Two-electron density-matrix bounds for PF₂, (5e, 5o)

The model geometry is C2v, with these bond lengths in Å: each P–F 1.61. Angle: F1–P–F2 99°. H is the Coulomb Hamiltonian of 5 electrons in the 5 natural orbitals of a ²B₁ CASSCF/cc-pVDZ solution, with 14 inner orbitals (7 a₁, 1 a₂, 2 b₁, 4 b₂) kept full. This finite model is defined by its integrals in double precision, and its lower bounds say nothing about the continuum.

Orbitals (C2v labels; main atomic weights; outer means beyond the valence shells):
1 (a₁): σ(P–F); F 2p 69%, P 3p 23%
2 (b₂): σ(P–F); F 2p 78%, P 3p 14%
3 (b₁): P 3pπ
4 (a₁): σ*(P–F); P 3p 45%, F 2p 18%, non-valence 20%
5 (b₂): partly outer

The determinant Φ with occupations |22100⟩ and unpaired spins up lies at −539.6339 hartree. E is H's lowest doublet eigenvalue, in millihartree (mEh) from there, and −E will be called the correlation energy. How closely does each positivity condition bound E, and what does it forbid?

Energy bounds are rounded outwards (lower ones down, upper ones up). The gaps and percentages that follow come from the printed numbers, and are rounded up where marked ≤ and down where marked ≥.

⟨H⟩ is linear in the one- and two-electron density matrices (the moments), so its minimum under conditions that every state obeys is a lower bound, here certified in interval arithmetic. The minimizing moments are called the optimum. With annihilators a, occupations n = a†a and their total N, ⟨B†B⟩ ≥ 0 for any linear combination B of monomials aa (D), a†a† (Q) or a†a (G). For aaa (T1) or a†aa (T2), the three-electron terms cancel in ⟨B†B + BB†⟩ ≥ 0. With S_z = S = 1/2, the sum rules are ⟨X(N↑ − 3)⟩ = ⟨X(N↓ − 2)⟩ = ⟨XS₊⟩ = 0 for X = 1 or a†a. They fix 3 ↑↑, 6 ↑↓ and 1 ↓↓ electron pairs, and 1, 6 and 3 hole pairs. The 153 distinct moments fill blocks of these sizes.
operators | A₁ | A₂ | B₁ | B₂
D, Q, ΔS_z = 0 | 9 | 4 | 4 | 8
D, Q, ΔS_z = ±1 | 2 | 2 | 2 | 4
G, ΔS_z = 0 | 18 | 8 | 8 | 16
G, ΔS_z = ±1 | 9 | 4 | 4 | 8
T1, ΔS_z = ±1/2 | 14 | 12 | 10 | 14
T1, ΔS_z = ±3/2 | 2 | 4 | 2 | 2
T2, ΔS_z = ±1/2 | 52 | 36 | 35 | 52
T2, ΔS_z = ±3/2 | 14 | 12 | 10 | 14

H couples Φ by V = 207 mEh to a function with occupations |11111⟩ that lies Δ = 2868 above it, so those two alone reach about Δ/2 − √(V² + Δ²/4) = −15. Full CI (19 ²B₁ functions) gives a state Ψ with the leading weights |22100⟩ 0.982, |11111⟩ 0.0084, |02120⟩ 0.0030, |20120⟩ 0.0030, |20102⟩ 0.0019, |02102⟩ 0.0013 and occupations 1.983, 1.982, 1.000, 0.021, 0.015. Ψ proves E ≤ −40.2373 and is numerically exact, so a lower bound's gap to that is its own slack. Among cheaper upper bounds, CISD (14 functions) gives −39.89 and CISDT (18 functions) gives −39.90, with excitations counted by orbital occupations.

In the ladder, Pauli caps each spin orbital at one electron. An eigenvalue is the least value of a condition's mean square over B with coefficients of norm 1, and the last column has those below −10⁻⁵ of the next two conditions, at each optimum.
conditions | E ≥ | gap | gap over −E | seconds | eigenvalues
D | −2413 | 2372.7627 | 5897% | 0.02 | Q −1.5, G −3.8
D+Pauli | −1260 | 1219.7627 | 3031% | 0.02 | Q −1.0, G −2.0
DQ | −53.23 | 12.9927 | 32% | 0.03 | G −0.057, T1 −0.024
DG | −40.3610 | 0.1237 | 0.31% | 0.04 | Q −0.0082, T1 −0.0082
DQG | −40.3196 | 0.0823 | 0.20% | 0.05 | T1 −0.00016, T2 −0.00027
DQG+T1 | −40.2403 | 0.0030 | 0.0075% | 0.09 | T2 −0.00001
DQG+T2 | −40.2374 | 0.0001 | ≤ 0.00025% | 0.3 | –
DQG+T1+T2 | −40.2374 | 0.0001 | ≤ 0.00025% | 0.3 | –

D alone lets orbital 2 [σ(P–F)] hold 2.42 electrons, and Pauli closes 49% of the D gap.

The D+Pauli optimum violates Q, for example on orbitals 1, 2 [σ(P–F)]. Take B₁ = a†₂↑a†₂↓ and B₂ = a†₁↑a†₁↓.
rounded mean of | Ψ | D+Pauli
B₁†B₁ = (1−n₂↑)(1−n₂↓) = 1 − n₂↑ − n₂↓ + n₂↑n₂↓ | 0.005 | 0.461
B₂†B₂ = (1−n₁↑)(1−n₁↓) = 1 − n₁↑ − n₁↓ + n₁↑n₁↓ | 0.004 | 0.460
B₁†B₂ = a₂↓a₂↑a†₁↑a†₁↓ = a†₁↑a†₁↓a₂↓a₂↑ | 0.005 | −1.380
For B = B₁ + B₂, the last column gives ⟨B†B⟩ = 0.461 + 0.460 − 2×1.380 = −1.839, against 0.019 in Ψ. In all, Q closes 99% of the D+Pauli gap. Imposing this 2×2 block alone gives E ≥ −882, or 31% of the gain from Q. All of Q on these 2 orbitals gives E ≥ −432, or 69% of that gain.

The DQ optimum violates G, for example on orbitals 1, 2 [σ(P–F)]. Take B₁ = a†₂↓a₁↑ and B₂ = a†₁↓a₂↑.
rounded mean of | Ψ | DQ
B₁†B₁ = n₁↑(1−n₂↓) = n₁↑ − n₁↑n₂↓ | 0.0049 | −0.0014
B₂†B₂ = (1−n₁↓)n₂↑ = n₂↑ − n₁↓n₂↑ | 0.0044 | −0.0015
B₁†B₂ = a†₁↑a₂↓a†₁↓a₂↑ = −a†₁↑a†₁↓a₂↓a₂↑ | −0.0045 | −0.0076
The last column's −0.0015 for B₂ is already impossible, and the cross term makes it worse. For B = B₁ + B₂, ⟨B†B⟩ = −0.0014 − 0.0015 − 2×0.0076 = −0.0181, against 0.0003 in Ψ. In all, G closes 99.4% of the DQ gap. Imposing this 2×2 block alone gives E ≥ −49.66, or 28% of the gain from G. All of G on these 2 orbitals gives E ≥ −44.12, or 71% of that gain.

The DG optimum violates Q, for example on orbitals 1 [σ(P–F)] and 4 [σ*(P–F)]. Take B₁ = a†₄↑a†₄↓ and B₂ = a†₁↑a†₁↓.
rounded mean of | Ψ | DG
B₁†B₁ = (1−n₄↑)(1−n₄↓) = 1 − n₄↑ − n₄↓ + n₄↑n₄↓ | 0.9855 | 0.9859
B₂†B₂ = (1−n₁↑)(1−n₁↓) = 1 − n₁↑ − n₁↓ + n₁↑n₁↓ | 0.0044 | 0.0007
B₁†B₂ = a₄↓a₄↑a†₁↑a†₁↓ = a†₁↑a†₁↓a₄↓a₄↑ | −0.0546 | −0.0595
In the last column the cross term's size exceeds the Cauchy–Schwarz limit √(0.9859×0.0007) = 0.0263. For B = B₁ + 11B₂, ⟨B†B⟩ = 0.9859 + 121×0.0007 − 22×0.0595 = −0.2384, against 0.3167 in Ψ. In all, Q closes 33% of the DG gap. Imposing this 2×2 block alone gives E ≥ −40.3519, or 22% of the gain from Q. All of Q on these 2 orbitals gives E ≥ −40.3516, or 23% of that gain.

The DQG optimum violates T1, for example on orbitals 1, 2 [σ(P–F)] and 5 [partly outer]. Take B₁ = a₅↑a₁↓a₁↑ and B₂ = a₅↑a₂↓a₂↑ (braces are anticommutators).
rounded mean of | Ψ | DQG
{B₁†, B₁} = n₁↑n₁↓n₅↑ + (1−n₁↑)(1−n₁↓)(1−n₅↑) = 1 − n₁↑ − n₁↓ − n₅↑ + n₁↑n₁↓ + n₁↑n₅↑ + n₁↓n₅↑ | 0.00491 | 0.00571
{B₂†, B₂} = n₂↑n₂↓n₅↑ + (1−n₂↑)(1−n₂↓)(1−n₅↑) | 0.00428 | 0.00409
{B₁†, B₂} = [n₅↑ + (1−n₅↑)]a†₁↑a†₁↓a₂↓a₂↑ = a†₁↑a†₁↓a₂↓a₂↑ | 0.00455 | 0.00491
In the last column the cross term's size exceeds the Cauchy–Schwarz limit √(0.00571×0.00409) = 0.00483. For B = 4B₁ − 5B₂, ⟨B†B + BB†⟩ = 16×0.00571 + 25×0.00409 − 40×0.00491 = −0.00279, against 0.00356 in Ψ. In all, T1 closes 96% of the DQG gap. Imposing this 2×2 block alone gives E ≥ −40.3161, or 4.4% of the gain from T1. All of T1 on these 3 orbitals gives E ≥ −40.3148, or 6.1% of that gain.

The DQG optimum violates T2, for example on orbitals 1, 2 [σ(P–F)], 4 [σ*(P–F)] and 5 [partly outer]. Take B₁ = a†₄↓a₅↑a₁↓ and B₂ = a†₅↓a₅↑a₂↓.
rounded mean of | Ψ | DQG
{B₁†, B₁} = n₁↓(1−n₄↓)n₅↑ + (1−n₁↓)n₄↓(1−n₅↑) = n₄↓ − n₁↓n₄↓ + n₁↓n₅↑ − n₄↓n₅↑ | 0.00493 | 0.00569
{B₂†, B₂} = n₂↓n₅↑(1−n₅↓) + (1−n₂↓)(1−n₅↑)n₅↓ | 0.00428 | 0.00383
{B₁†, B₂} = −[n₅↑ + (1−n₅↑)]a†₁↓a†₅↓a₄↓a₂↓ = −a†₁↓a†₅↓a₄↓a₂↓ | −0.00453 | −0.00474
In the last column the cross term's size exceeds the Cauchy–Schwarz limit √(0.00569×0.00383) = 0.00467. For B = 3B₁ + 4B₂, ⟨B†B + BB†⟩ = 9×0.00569 + 16×0.00383 − 24×0.00474 = −0.00127, against 0.00413 in Ψ. In all, T2 closes 99.9% of the DQG gap. Imposing this 2×2 block alone gives E ≥ −40.3179, or 2.1% of the gain from T2. All of T2 on these 4 orbitals gives E ≥ −40.2383, or 99% of that gain.

The DQG+T1 optimum violates T2, for example on orbitals 1, 2 [σ(P–F)], 3 [P 3pπ], 4 [σ*(P–F)] and 5 [partly outer]. Take B₁ = a†₅↓a₃↑a₁↑, B₂ = a†₄↓a₃↑a₂↑, B₃ = a†₂↓a₄↑a₃↑ and B₄ = a†₁↓a₅↑a₃↑.
rounded mean of | Ψ | DQG+T1
{B₁†, B₁} = n₁↑n₃↑(1−n₅↓) + (1−n₁↑)(1−n₃↑)n₅↓ = n₅↓ + n₁↑n₃↑ − n₁↑n₅↓ − n₃↑n₅↓ | 0.987362 | 0.987351
{B₂†, B₂} = n₂↑n₃↑(1−n₄↓) + (1−n₂↑)(1−n₃↑)n₄↓ | 0.985734 | 0.985719
{B₃†, B₃} = (1−n₂↓)n₃↑n₄↑ + n₂↓(1−n₃↑)(1−n₄↑) | 0.005148 | 0.005121
{B₄†, B₄} = (1−n₁↓)n₃↑n₅↑ + n₁↓(1−n₃↑)(1−n₅↑) | 0.003543 | 0.003529
{B₁†, B₂} = −[n₃↑ + (1−n₃↑)]a†₁↑a†₄↓a₅↓a₂↑ = −a†₁↑a†₄↓a₅↓a₂↑ | −0.004190 | −0.004203
{B₁†, B₃} = [n₃↑ + (1−n₃↑)]a†₁↑a†₂↓a₅↓a₄↑ = a†₁↑a†₂↓a₅↓a₄↑ | 0.046072 | 0.046031
{B₁†, B₄} = [n₃↑ + (1−n₃↑)]a†₁↑a†₁↓a₅↓a₅↑ = a†₁↑a†₁↓a₅↓a₅↑ | −0.036642 | −0.036585
{B₂†, B₃} = [n₃↑ + (1−n₃↑)]a†₂↑a†₂↓a₄↓a₄↑ = a†₂↑a†₂↓a₄↓a₄↑ | −0.054139 | −0.054129
{B₂†, B₄} = [n₃↑ + (1−n₃↑)]a†₁↓a†₂↑a₅↑a₄↓ = a†₁↓a†₂↑a₅↑a₄↓ | 0.046189 | 0.046278
{B₃†, B₄} = −[n₃↑ + (1−n₃↑)]a†₁↓a†₄↑a₅↑a₂↓ = −a†₁↓a†₄↑a₅↑a₂↓ | −0.004192 | −0.004203
For B = 4B₁ − 5B₂ − 45B₃ + 53B₄, the last column gives ⟨B†B + BB†⟩ = 16×0.987351 + 25×0.985719 + 2025×0.005121 + 2809×0.003529 + 40×0.004203 − 360×0.046031 − 424×0.036585 − 450×0.054129 − 530×0.046278 + 4770×0.004203 = −0.028583, against 0.016721 in Ψ. In all, T2 closes 97% of the DQG+T1 gap. Imposing this 4×4 block alone gives E ≥ −40.2399, or 14% of the gain from T2.

The optima's moments, here and above, are uncertified. In this selection, n with no arrow counts both spins, and S is an orbital's spin.
rounded mean of | Ψ | DQG+T1+T2 | DQG+T1 | DQG | DQ
n₁ | 1.983 | 1.983 | 1.983 | 1.983 | 1.981
n₂ | 1.982 | 1.982 | 1.982 | 1.982 | 1.981
n₃ | 1.000 | 1.000 | 1.000 | 1.000 | 1.000
n₄ | 0.021 | 0.021 | 0.021 | 0.021 | 0.019
n₅ | 0.015 | 0.015 | 0.015 | 0.015 | 0.019
a†₄↑a†₄↓a₁↓a₁↑ | −0.055 | −0.055 | −0.055 | −0.059 | −0.067
a†₄↑a†₄↓a₂↓a₂↑ | −0.054 | −0.054 | −0.054 | −0.053 | −0.058
a†₅↑a†₅↓a₂↓a₂↑ | −0.043 | −0.043 | −0.043 | −0.048 | −0.066
S₁·S₂ | −0.006 | −0.006 | −0.006 | −0.006 | −0.004

So −40.2374 ≤ E ≤ −40.2373. CISD provably holds at least 39.89/40.3196 ≥ 98.9% of the correlation energy by DQG, and 39.89/40.2374 ≥ 99.1% by DQG+T1+T2.